Raising a lower bound with cutting planes, one fixed square at a time: one Si–Si σ bond of trisilane with its Si2–H7 and Si2–H8 bonds stretched to 2.55 Å

Trisilane (H₈Si₃, SMILES [SiH3][SiH2][SiH3], with its heavy atoms numbered from the left), with its Si2–H7 and Si2–H8 bonds stretched from 1.47 to 2.55 Å. Bond lengths in Å: Si2–Si3 2.31. We keep 2 electrons in 2 localized RHF/6-31G orbitals, and freeze the other 48. Filled in the mean field: 1 = σ(Si2–Si3). Empty: 2 = σ*(Si2–Si3).

Let a_p and b_p remove an up and a down electron from orbital p, and E_pq = a_p†a_q + b_p†b_q. Then H = Σ h_pq E_pq + ½ Σ (pq|rs) (E_pq E_rs − δ_qr E_ps) is defined by these rounded integrals, with h_pq = h_qp and (pq|rs) = (qp|rs) = (rs|pq). Any others are set to zero. That can drop small repulsion integrals, apart from their mean field, which we add to h. With that and the rounding, this H is only a model of the active space. Energies are in millihartree.
h11 = −1056, h22 = −467, h12 = −19
(11|11) = 467, (11|22) = 378, (22|22) = 344
(12|12) = 76
(11|12) = 19, (22|12) = −2

E₀ is the lowest energy of this finite-basis H for 2 electrons with total spin 0. ⟨H⟩ is linear in the moments γ_pq = ⟨E_pq⟩ and Γ(pq|rs) = ⟨E_pq E_rs⟩ − δ_qr γ_ps, the spin-free one- and two-electron reduced density matrices (RDMs). As H is real, we can take the state to be real, with γ_pq = γ_qp and Γ(pq|rs) = Γ(rs|pq) = Γ(qp|sr). Minimizing ⟨H⟩ over all values of the moments that meet a chosen set of necessary conditions is a semidefinite program, and gives a lower bound (the variational 2-RDM method, or bootstrap).

Our operators are the excitations E_pq, the triplet excitations M_pq = √6 b_p†a_q, the singlet pairs S_pq = b_q a_p + b_p a_q, the triplet pairs T_pq = √6 a_q a_p, the hole pairs S† and T†, and c_p = √2 a_p and c†. The square roots only clear fractions. Averaging a state over all directions of its spin leaves γ and Γ unchanged, so we always do so, for trial states too. Then γ and Γ determine the averages of our operators' products. Normal ordering gives
⟨E_pq†E_rs⟩ = δ_pr γ_qs + Γ(qp|rs)
⟨M_pq†M_rs⟩ = 3δ_pr γ_qs − Γ(qp|rs) − 2Γ(qs|rp)
⟨S_pq†S_rs⟩ = Γ(pr|qs) + Γ(ps|qr)

The N-representability conditions that we impose are:
- Sum rules, two for the number of electrons and one for the total spin: R = Σ γ_pp − 2, R_pq = Σ_r Γ(pq|rr) − γ_pq and V_pq = Σ_r Γ(pr|rq) − γ_pq are zero.
- Box bounds: 0 ≤ γ_pp ≤ 2, 0 ≤ Γ(pp|qq) ≤ 4, and any other γ is within ±1 and Γ within ±2.
- ⟨A†A⟩ ≥ 0 for each single operator A above.
- The square O†O has ⟨O†O⟩ ≥ 0 for every real combination O of the operators in a chosen basis, so that their moment matrix ⟨A†B⟩ is positive semidefinite. It has a block for each type of operator, and the constant 1 counts as type E. Complete blocks give the P (S, T), Q (S†, T†) and G (E, M) conditions. With only two electrons, P alone would already be exact.

This H is small enough to diagonalize, so we do that first. To make a trial state, we take the main kets of the exact lowest state, and optimize and round their amplitudes. This trial state, which we don't normalize, gives an upper bound. In its kets, pq creates the singlet pair a_p†b_q† + a_q†b_p†, and pp creates a_p†b_p†.
ψ = 100|11⟩ − 7|22⟩
Its energy is U ≈ −1650.444, and its correlation energy, counted from its first ket, is 5.4. The orbitals hold 1.99 and 0.01 electrons. By the gap we mean U minus the lower bound, and by a gain or loss a rise or fall of the lower bound. We also solve with complete blocks beforehand, and use that bound and E₀ to judge our progress and decide when to stop.

We start with an empty basis. The bound is then −1881.0.

Instead of enlarging the basis, we now add cutting planes: single conditions ⟨O†O⟩ ≥ 0, in which O has up to 5 terms with fixed coefficients. The problem is then a linear program. The most violated cut on a few operators is the lowest eigenvector of their moment matrix at the minimizer. We also try 1 − θ times that matrix plus θ times the trial state's, which favours an O that nearly annihilates ψ. The eigenvectors are scaled and rounded to integers.

If the square averages to −v at the minimizer and to s in ψ, then moving the minimizer a fraction v/(v + s) of the way to ψ satisfies the cut. So its gain has the ceiling gap × v/(v + s). At each step we search all the operators, in the basis or not, for small sets that give a violated cut, and shortlist up to ten by cheap estimates that use ψ. We make their cuts for θ = 0, 0.5, 0.8 and 0.95, and discard any that the minimizer satisfies. We try the rest by solving again, and keep the best. Those that we show or work through are picked afterwards: the winner, and a random sample that favours cuts from the same set. Choices are made before rounding, and ties or very near ties are broken arbitrarily. Gains, losses and computed bounds follow from the rounded gaps, so a very small gain or loss shows as zero. Moments, matrix entries, weights and other diagnostics are each rounded from unrounded values, so they can disagree in the last digits, or show as zero when small. Numbers are computed in floating point unless they are called proved. Proved bounds are rounded outwards, and the windows between them come from the printed numbers, as do percentages. By the minimizer we mean the optimal moments, taken near their analytic centre if they aren't unique.

The dual solution is a certificate: it writes ⟨H⟩ as the bound plus nonnegative terms, such as weighted squares. A term's slack is its value in ψ, so the slacks add up to the gap and show where the bound, or ψ, falls short. In a tight certificate, an operator's square can therefore have a large weight only if the operator nearly annihilates ψ. A certificate's split into squares isn't unique, so squares that we quote in different places can come from different splits.

Step 1. The gap is 230.6. We try 16 cuts, and show 7.
Terms with most slack, taking at most one from each block: 76(2 + Γ(12|12)) has 141; 42(2 − Γ(12|22)) has 84.
The minimizer has Γ(12|12) = −2 (−0.14 in ψ; coefficient 76 in ⟨H⟩, counting every term with this moment). For A = E12 and B = E21,
⟨A†A⟩ = γ22 + Γ(12|21) = 0
⟨A†B⟩ = Γ(12|12) = −2, ⟨B†B⟩ = γ11 + Γ(12|21) = 2
In ψ, these entries are 0.01; −0.14, 1.99.
θ | O | ⟨O†O⟩ | in ψ | ceiling | gain
0 | 2A + B | −6.0 | 1.5 | 184 | 114.0
0.8 | 4A + B | −14 | 1.0 | 215 | 133.0
0.95 | 7A + B | −26 | 0.5 | 226 | 141.2
0.5 | 2 E12 − 2 E22 + E21 | −32 | 1.6 | 220 | 91.0
0.5 | 2 M12 − M21 | −18 | 4.4 | 185 | 114.0
0 | 2 S22 + S11 | −12 | 2.9 | 186 | 114.0
0.95 | 7 S11† + S22† | −52 | 1.0 | 226 | 141.2
We keep the square of 7 E12 + E21. To see why E12 and E21 go together, note that E12|22⟩ = E21|11⟩. These kets have amplitudes −7 and 100 in ψ, so they cancel in E12 + 0.07 E21. Its square averages to 0 in ψ, against 0.010 for E12 alone.

Step 2. The gap is 89.4. We try 9 cuts, and show 3.
Terms with most slack: 42(2 − Γ(12|22)) has 84.
The minimizer has Γ(11|12) = −1.46 (0.00 in ψ; coefficient 38 in ⟨H⟩) and γ12 = 0.54 (0.00 in ψ; coefficient −38 in ⟨H⟩). For A = M11 and B = M12,
⟨A†A⟩ = 3γ11 − 3Γ(11|11) = 0
⟨A†B⟩ = 3γ12 − 3Γ(11|12) = 6, ⟨B†B⟩ = 3γ22 − 2Γ(11|22) − Γ(12|21) = 0
In ψ, these entries are 0; 0, 0.03.
θ | O | ⟨O†O⟩ | in ψ | ceiling | gain
0 | A − B | −12 | <0.1 | 89 | 84.0
0 | M11 − M12 − M22 | −24 | <0.1 | 89 | 84.0
0.95 | S12 − S22 | −8.0 | 0.02 | 89 | 84.0
We keep the square of M11 − M12. Since M12 takes an electron from the nearly empty σ*(Si2–Si3), it nearly annihilates ψ, and its square averages to only 0.029 there.

Step 3. The gap is 5.41. We try 12 cuts, and show 5.
Terms with most slack: the square of E12 + 0.14 E21 with weight 266 has 2.8; the square of M12 with weight 19 has 0.6; the square of S22 with weight 29 has 0.6.
The minimizer has γ22 = 0 (0.010 in ψ). For A = M12 and B = M21,
⟨A†A⟩ = 3γ22 − 2Γ(11|22) − Γ(12|21) = 0
⟨A†B⟩ = −3Γ(12|12) = 0.4286, ⟨B†B⟩ = 3γ11 − 2Γ(11|22) − Γ(12|21) = 6
In ψ, these entries are 0.02926; 0.418, 5.97.
θ | O | ⟨O†O⟩ | in ψ | ceiling | gain
0 | 12A − B | −4.3 | 0.15 | 5.2 | 4.52
0.5 | 13A − B | −5.1 | 0.05 | 5.4 | 5.01
0.95 | 14A − B | −6.0 | <0.01 | 5.4 | 4.96
0 | 12 E12 + E21 | −1.4 | 0.05 | 5.2 | 0.27
0.95 | 14 S22 + S11 | −4.0 | <0.01 | 5.4 | 4.96
We keep the square of 13 M12 − M21. Note that M12|22⟩ = −M21|11⟩. These kets have amplitudes −7 and 100 in ψ, so they cancel in M12 − 0.07 M21. Its square averages to 0 in ψ, against 0.029 for M12 alone.

Step 4. The gap is 0.402. We try 16 cuts, and show 6.
The minimizer has γ22 = 0 (0.010 in ψ). For A = E12 and B = E21,
⟨A†A⟩ = γ22 + Γ(12|21) = 0
⟨A†B⟩ = Γ(12|12) = −0.07692, ⟨B†B⟩ = γ11 + Γ(12|21) = 2
In ψ, these entries are 0.009752; −0.139317, 1.99025.
θ | O | ⟨O†O⟩ | in ψ | ceiling | gain
0 | 21A + B | −1.2 | 0.44 | 0.294 | 0.112
0.5 | 17A + B | −0.62 | 0.072 | 0.36 | 0.139
0.8 | 15A + B | −0.31 | 0.005 | 0.40 | 0.157
0.95 | 29A + 2B | −0.92 | 0.002 | 0.40 | 0.162
0 | 21 M12 − M21 | −3.7 | 1.3 | 0.30 | 0.112
0.95 | 29 S22 + 2 S11 | −1.8 | <0.01 | 0.40 | 0.162
We keep the square of 29 E12 + 2 E21. Since E12 takes an electron from the nearly empty σ*(Si2–Si3), it nearly annihilates ψ, and its square averages to only 0.010 there.

Step 5. The gap is 0.240. We try 21 cuts, and show 7.
Terms with most slack: the square of M11 − M12 with weight 7.0 has 0.20.
The minimizer has Γ(11|12) = −0.004 (0.000 in ψ; coefficient 38 in ⟨H⟩). For A = M11 and B = M12,
⟨A†A⟩ = 3γ11 − 3Γ(11|11) = 0
⟨A†B⟩ = 3γ12 − 3Γ(11|12) = 0.0158, ⟨B†B⟩ = 3γ22 − 2Γ(11|22) − Γ(12|21) = 0.0317
In ψ, these entries are 0; 0, 0.029.
θ | O | ⟨O†O⟩ | in ψ | ceiling | gain
0 | 2A − B | −0.032 | 0.029 | 0.126 | 0.111
0.5 | 4A − B | −0.095 | 0.029 | 0.184 | 0.119
0.8 | 7A − B | −0.19 | 0.029 | 0.208 | 0.106
0.95 | 27A − B | −0.82 | 0.029 | 0.232 | 0.060
0.5 | 4 M22 + M12 | −0.095 | 0.029 | 0.184 | 0.119
0.5 | 14 S22 + S11 | −0.011 | 0.0016 | 0.210 | 0.006
0.95 | 27 S12 − S22 | −0.55 | 0.020 | 0.232 | 0.060
We keep the square of 4 M11 − M12.

Step 6. The gap is 0.121. We try 20 cuts, and show 7.
Terms with most slack: the square of M11 − M12 with weight 2.0 has 0.058; the square of M11 − 0.25 M12 with weight 20 has 0.037; the square of M12 − 0.08 M21 with weight 88 has 0.025.
The minimizer has γ22 = 0.002 (0.010 in ψ). For A = E12 and B = E21,
⟨A†A⟩ = γ22 + Γ(12|21) = 0.002714
⟨A†B⟩ = Γ(12|12) = −0.0886, ⟨B†B⟩ = γ11 + Γ(12|21) = 1.998
In ψ, these entries are 0.0097522; −0.139317, 1.99025.
θ | O | ⟨O†O⟩ | in ψ | ceiling | gain
0 | 20A + B | −0.46 | 0.32 | 0.071 | 0.025
0.5 | 17A + B | −0.23 | 0.072 | 0.092 | 0.033
0.8 | 15A + B | −0.049 | 0.0050 | 0.110 | 0.039
0.95 | 29 M12 − 16 M11 − 2 M21 | −4.9 | 0.01 | 0.121 | 0.000
0.95 | 29 M12 − 2 M21 | −2.3 | 0.01 | 0.120 | 0.048
0 | 2 M22 + M12 | −0.0027 | 0.029 | 0.010 | 0.007
0.8 | 15 S11† + S22† | −0.51 | 0.010 | 0.119 | 0.046
We keep the square of 29 M12 − 2 M21.

Step 7. The gap is 0.073. We try 14 cuts, and show 5.
The minimizer has Γ(12|12) = −0.145 (−0.139 in ψ; coefficient 76 in ⟨H⟩). For A = S22 and B = S11,
⟨A†A⟩ = 2Γ(22|22) = 0.021108
⟨A†B⟩ = 2Γ(12|12) = −0.29024, ⟨B†B⟩ = 2Γ(11|11) = 3.979
In ψ, these entries are 0.019504; −0.27863, 3.9805.
θ | O | ⟨O†O⟩ | in ψ | ceiling | gain
0 | 40A + 3B | −0.074 | 0.16 | 0.023 | 0.007
0.5 | 14A + B | −0.011 | 0.0016 | 0.064 | 0.011
0.8 | 14 M12 − 10 M11 + 10 M22 − M21 | −2.1 | <0.01 | 0.073 | 0.000
0.8 | 27 M22 + M12 | −0.18 | 0.029 | 0.063 | 0.047
0.8 | 27 S12 − S22 | −0.12 | 0.020 | 0.063 | 0.047
We keep the square of 27 M22 + M12.

With 7 cuts, the bound is −1650.470 and the gap is 0.026. We stop here, because the gap meets our target of 0.064. We did try 13 more cuts, which would have gained up to 0.013, but we leave them out. These are the cuts' weights in the final certificate, and what each is now worth:
step | gain when added | weight now | loss if removed now
1 | 141.2 | 0 | 0.000
2 | 84.0 | 0 | 0.000
3 | 5.01 | 0.37 | 0.199
4 | 0.162 | 0.001 | 0.000
5 | 0.119 | 0 | 0.000
6 | 0.048 | 0.14 | 0.095
7 | 0.047 | 0.26 | 0.047
Putting the cuts' terms into the basis instead (6 more operators), so that the solver can choose the coefficients, leaves a gap of 0.011.

For comparison, we can always take the most violated cut that we find, with θ = 0. To offset the factors √6, we divide the violations in blocks M, T and T† by 3 before comparing them. That gives these cuts and gaps: S12 − S22 → 146.6; 2 S22 + S11 → 32.6; 4 S22 + S11 → 13.56; 7 S22 + S11 → 5.41; 12 S22 + S11 → 0.890; 20 S22 + S11 → 0.444; 13 S22 − 12 S12 + S11 → 0.444. After as many cuts, the search above had 0.026.

Completing every block, which gives all of P, Q and G, would leave a gap of 0.011. Adding the T1 and T2 conditions as well, ⟨O†O + OO†⟩ ≥ 0 for every cubic O, would leave 0.011.

For a proof in whole numbers, we take the conditions that we chose, and leave out operators or split blocks wherever that loses little. We then search for whole numbers near their sum-of-squares certificate for 4000⟨H⟩, by lattice reduction and simulated annealing, having found nothing good enough for 10⟨H⟩, 20⟨H⟩, 40⟨H⟩, 100⟨H⟩, 400⟨H⟩ or 1000⟨H⟩.

Single squares, with |O|² = O†O: 1506|13 M12 − M21|² + 536|29 M12 − 2 M21|² + 1037|27 M22 + M12|²
Sum rules: −3300294 R − 79977 R11 + 152000 R12 + 2955262 R22 + 1013977 V11
Subtract the averages of all these from 4000⟨H⟩. For example, these coefficients of 4000⟨H⟩ split as follows:
γ12: −152000 = −152000 (sum rules)
Γ(11|12): 152000 = 152000 (sum rules)
Γ(12|12): 304000 = 303996 (single squares) + 4 (remainder)
Γ(12|21): 304000 = −709977 (single squares) + 1013977 (sum rules)
Γ(12|22): −16000 = −167994 (single squares) + 152000 (sum rules) − 6 (remainder)
The remainder is −6600588 − 656γ11 + 656γ22 + 56669Γ(11|22) + 4Γ(12|12) − 6Γ(12|22) + 657Γ(22|22), which by the box bounds is at least −6601920.
So E₀ ≥ −6601920/4000. The computed bound was −1650.470, so this shorter proof gives up 0.010.

With the trial state, we have proved −1650.480 ≤ E₀ ≤ −1650.443, a window of 0.037, or 0.69% of ψ's correlation energy. Our earlier diagonalization gave E₀ ≈ −1650.455, so the lower bound is off by 0.025 and the upper by 0.012.